Eleven strictly correlated electrons in a power-law cloud

In continuous three-dimensional space, eleven electrons have a density ρ ∝ (1 + r²/4)⁻⁴. Pairs at distance d repel with w = 1/d. V is the least mean repulsion of any plan, a joint distribution of the 11 positions with density ρ.

Bounds on V are rounded outwards (lower ones down, upper ones up), and percentages come from the printed numbers unless stated otherwise.

A first bound uses only ∫r²ρ = 11·4 = 44. As Σ_{i<j} d² = 11Σ|r_i|² − |Σr_i|², the mean d² of the 55 pairs is at most (1/5)·44 = 8.8, and since w is falling and convex in d², V is at least 55 times w at that d²: V ≥ 18.5.

Upper bounds. The mean number N(r) within r is 1, 2, … at r = 0.648, 0.862, 1.04, 1.21, 1.38, 1.57, 1.79, 2.05, 2.41, 3.03. Cut ρ into 2200 thin shells of equal weight, deal them into 200 equally likely configurations, optimize each one's angles and rotate it at random. Placing electrons at N(r) = t, 1 + t, 2 + t, … for 0 < t < 1 gives V ≤ 25.146, the zigzag t, 2 − t, 2 + t, 4 − t, 4 + t, … gives 25.081, and annealing the deal gives 25.070 (8 s).

Lower bounds. Suppose w ≥ g = u(r) + u(r′) + Σ_{l≤L} K_l(r, r′) P_l(cos θ) at all radii and mutual angles θ, where each kernel K_l is positive semidefinite. Summed over all pairs and self-pairs, its term is a sum of squared multipole moments, which average at least those of ρ (zero for l > 0). So V ≥ 10∫ρu + ½∬ρρK₀ − ½Σ∫ρK_l(r, r). A semidefinite program finds g in 20 radial splines, and interval arithmetic checks it everywhere, lowering it slightly where needed. Gaps to the best plan are relative to its repulsion:
L | unknowns | V ≥ | gap | time | g at r = r′ = 1.5
0 | 210 | 18.966 | 24% | 6 s | 0.333
1 | 420 | 24.076 | 4.0% | 11 s | 0.468 + 0.190 cos θ
2 | 630 | 24.848 | 0.89% | 14 s | 0.510 + 0.256 cos θ + 0.079 P₂
3 | 840 | 25.025 | 0.18% | 17 s | 0.533 + 0.298 cos θ + 0.127 P₂ + 0.035 P₃
4 | 1050 | no gain | 0.18% | 21 s | 0.533 + 0.298 cos θ + 0.127 P₂ + 0.035 P₃
Terms of g under 0.0005 in size are left out.

So 25.025 ≤ V ≤ 25.070. What follows is uncertified. In the best plan, multipole fluctuations account for 12% of the unrounded gap (l = 1), 12% (l = 2) and 5% (l = 3). The rest is any other l, w − g on the plan's pairs, and discretization.

The bound's derivative approximates the Kantorovich potential v = δV/δρ; a trap −v would balance the repulsion. The last three columns are averages over the best plan, for an electron at r and for the count within r:
r | N(r) | ρ | v − v(4.7) | r² × outward force | distance to nearest neighbour | count's variance
0.36 | 0.20 | 0.98 | 5.04 | 0.15 | 1.2 | 0.16
0.53 | 0.59 | 0.85 | 4.82 | 0.43 | 1.1 | 0.24
0.8 | 1.68 | 0.62 | 4.35 | 1.23 | 1.2 | 0.40
1 | 2.76 | 0.46 | 3.95 | 2.02 | 1.2 | 1.21
1.2 | 3.93 | 0.33 | 3.56 | 2.87 | 1.2 | 0.42
1.4 | 5.09 | 0.23 | 3.17 | 3.71 | 1.4 | 0.29
1.6 | 6.14 | 0.15 | 2.80 | 4.49 | 1.5 | 0.40
1.8 | 7.06 | 0.10 | 2.47 | 5.18 | 1.7 | 0.92
2.1 | 8.17 | 0.057 | 2.02 | 6.07 | 1.7 | 0.84
2.6 | 9.38 | 0.021 | 1.41 | 7.17 | 2.1 | 0.27
3.5 | 10.39 | 0.0041 | 0.641 | 8.33 | 2.8 | 0.26
4.7 | 10.81 | 0.00062 | 0 | 9.09 | 3.8 | 0.16

How closely the rounded series for g follow w at r = r′ = 1.5:
θ | w | L = 1 | L = 2 | L = 4
15° | 2.554 | 0.652 | 0.828 | 0.963
30° | 1.288 | 0.633 | 0.781 | 0.882
45° | 0.871 | 0.602 | 0.711 | 0.769
60° | 0.667 | 0.563 | 0.628 | 0.651
75° | 0.548 | 0.517 | 0.545 | 0.547
90° | 0.471 | 0.468 | 0.471 | 0.470
105° | 0.420 | 0.419 | 0.412 | 0.417
120° | 0.385 | 0.373 | 0.372 | 0.383
150° | 0.345 | 0.303 | 0.338 | 0.343
180° | 0.333 | 0.278 | 0.333 | 0.327

Each program's dual is a relaxed pair distribution. In any plan 11 + 2⟨Σ_{i<j} P_l(cos θ)⟩ is a mean square, but these distributions need to keep it nonnegative only for l ≤ L:
l | L = 1 | L = 2 | L = 4 | plan
1 | 0.3 | 0.1 | 0.1 | 0.2
2 | −39 | 1.8 | 1.1 | 1.2
3 | 24 | −28 | 2.9 | 2.6
4 | 44 | 50 | 8 | 10
5 | −5 | −2.1 | 27 | 22
6 | −10 | 29 | 10 | 10

Some of the plan's configurations, as radii and angles from the outermost, with their repulsion before rounding:
5.5 at 0°, 2.7 at 96°, 1.8 at 87°, 1.8 at 87°, 1.7 at 136°, 1.3 at 37°, 1.2 at 134°, 1.2 at 133°, 1.1 at 55°, 1.0 at 56°, 0.28 at 108°: repulsion 24.8
4.1 at 0°, 3.0 at 99°, 1.9 at 97°, 1.6 at 78°, 1.6 at 160°, 1.6 at 84°, 1.4 at 129°, 1.2 at 54°, 0.99 at 24°, 0.77 at 99°, 0.42 at 120°: repulsion 25.0
4.9 at 0°, 2.5 at 92°, 2.1 at 107°, 1.9 at 88°, 1.6 at 79°, 1.5 at 155°, 1.3 at 128°, 1.2 at 50°, 1.1 at 30°, 0.61 at 84°, 0.50 at 116°: repulsion 24.9
4.3 at 0°, 2.5 at 89°, 2.1 at 96°, 2.0 at 95°, 1.5 at 142°, 1.5 at 141°, 1.3 at 65°, 1.3 at 64°, 0.99 at 26°, 0.57 at 123°, 0.57 at 90°: repulsion 25.1
5.0 at 0°, 2.5 at 93°, 2.1 at 107°, 1.9 at 87°, 1.6 at 80°, 1.5 at 156°, 1.3 at 127°, 1.2 at 49°, 1.1 at 31°, 0.62 at 85°, 0.49 at 115°: repulsion 24.9